A one-dimensional cluster A₂BC with contact forces

The real line holds two bosons A of mass 5, one particle B of mass 3 and a fixed centre C. H = Σpᵢ²/2mᵢ + Σgᵢⱼδ(xᵢ − xⱼ) over six pairs (ħ = 1), where g(AA) = −3, g(AB) = −2, g(AC) = −4 and g(BC) = −2. Is A₂BC stable, and where is the bottom E of its spectrum?

Decimal bounds, including those on the margin of stability, are rounded outwards (lower ones down, upper ones up). Percentages come from the printed bounds.

A pair of reduced mass μ has the cusp exp(−κ|x|), with κ = −μg: κ(AA) = 3 × 5/2 = 15/2, κ(AB) = 2 × 15/8 = 15/4, κ(AC) = 4 × 5 = 20 and κ(BC) = 2 × 3 = 6. So A₂ is bound at −½ × 15/2 × 3 = −45/4, AB is bound at −½ × 15/4 × 2 = −15/4, AC is bound at −½ × 20 × 4 = −40 and BC is bound at −½ × 6 × 2 = −6.

Share each particle's kinetic energy equally among its attractive pairs (three for A, three for B), which then have reduced masses μ(AA) = 15/2, μ(AB) = 45/8, μ(AC) = 15 and μ(BC) = 9. That gives E ≥ −Σμg²/2 = −1257/4 = −314.2500.

Barta: E is at least the least Hψ/ψ of any positive ψ. The product ψ of the six cusps cancels every δ, and decays in each gap at the rate a = Σκ of the pairs spanning it. With vᵢ = −∂ᵢ ln ψ/mᵢ, the six orderings up to reflection have
ordering | a | v | Hψ/ψ = −Σ½mv² | probability
AABC | 125/4, 95/2, 46 | −25/4, −13/4, 1/2, 0 | −3125/32 − 845/32 − 3/8 = −1991/16 | 0.0673
AACB | 125/4, 95/2, 27/2 | −25/4, −13/4, 0, 9/2 | −3125/32 − 845/32 − 243/8 = −2471/16 | 0.2294
ABAC | 125/4, 149/4, 46 | −25/4, −2, −7/4, 0 | −3125/32 − 6 − 245/32 = −1781/16 | 0.0858
ABCA | 125/4, 149/4, 125/4 | −25/4, −2, 0, 25/4 | −3125/32 − 6 − 3125/32 = −3221/16 | 0.1263
ACAB | 125/4, 149/4, 27/2 | −25/4, 0, 19/4, 9/2 | −3125/32 − 1805/32 − 243/8 = −2951/16 | 0.2925
BAAC | 27/2, 149/4, 46 | −9/2, −19/4, −7/4, 0 | −243/8 − 1805/32 − 245/32 = −1511/16 | 0.1987
The least value, in ABCA, proves E ≥ −3221/16 = −201.3125. The probabilities go as 1/Πa, and averaging with their unrounded values gives E ≤ −151.4918.

The v need not be a gradient. Squaring ∂ᵢ + mᵢvᵢ proves E ≥ −max Σ½mv² whenever the separation speeds of two neighbours, before and after their exchange, add up to at least −2g: 6 for AA, 4 for AB, 8 for AC and 4 for BC. The centre C keeps v = 0. The optimum rounds to this, with v reversed and negated in mirror images.
ordering | v | Σ½mv²
AABC | −6.87, −3.87, 0.07, 0 | 155.44185
AACB | −6.38, −3.38, 0, 4.07 | 155.16935
ABAC | −6.95, −2.98, −2.92, 0 | 155.39285
ABCA | −5.82, −2, 0, 5.08 | 155.197
ACAB | −5.19, 0, 4.62, 4.8 | 155.26125
BAAC | −5.84, −5.81, −2.81, 0 | 155.2889
In ACAB, for instance, AC has 5.19 + 2.81 = 8 with CAAB, CA has 4.62 + 3.38 = 8 with AACB and AB has 0.18 + 3.82 = 4 with ACBA. Hence E ≥ −155.44185.

For an upper bound, let the rate in a gap depend freely on the two groups that it separates: a = 29.7 for A–ABC, 13.9 for B–A₂C, 51 for C–A₂B, 48.2 for A₂–BC and 37.8 for AB–AC.
ordering | probability, rounded to sum to 1 | v | Σ½mv² | contacts Σga
AABC | 0.0644 | −5.94, −3.7, −14/15, 0 | 123.7 | −89.1 − 96.4 − 102 = −287.5
AACB | 0.2361 | −5.94, −3.7, 0, 139/30 | 154.6 | −89.1 − 192.8 − 27.8 = −309.7
ABAC | 0.0821 | −5.94, −2.7, −2.64, 0 | 116.6 | −59.4 − 75.6 − 204 = −339
ABCA | 0.1409 | −5.94, −2.7, 0, 5.94 | 187.4 | −59.4 − 75.6 − 118.8 = −253.8
ACAB | 0.3011 | −5.94, 0, 4.78, 139/30 | 177.5 | −118.8 − 151.2 − 27.8 = −297.8
BAAC | 0.1754 | −139/30, −4.78, −2.64, 0 | 106.7 | −27.8 − 113.4 − 204 = −345.2
The unrounded entries give E ≤ −152.8092, and sums of 3, 8 and 24 such functions, with identical particles told apart and then symmetrized, give −153.0670, −153.6892 and −153.9463 (0.99 s).

Against E ≤ −153.9463, relative gaps are 104% for shared kinetic energy, 31% for Barta and 0.85% for the unrounded v, whose bound is −155.2514 (10 ms). Uncertified, the optimum's multipliers (and the trial state) give probability 0.324 (0.312) to ACAB, 0.249 (0.243) to AACB and 0.139 (0.159) to BAAC, the trial state's three likeliest orderings, while ⟨δ⟩ is 16.37 (15.95) for AA, 10.16 (9.96) for AB, 24.66 (24.56) for AC and 11.72 (11.82) for BC.

The same bound on the fragments gives thresholds of at least −118.5077 for B + A₂C, at least −58.6953 for A + ABC, −175/4 for AB + AC, at least −23.9147 for C + A₂B and −69/4 for A₂ + BC. So A₂BC is stable, by at least 35.4386, or about 23% of |E|.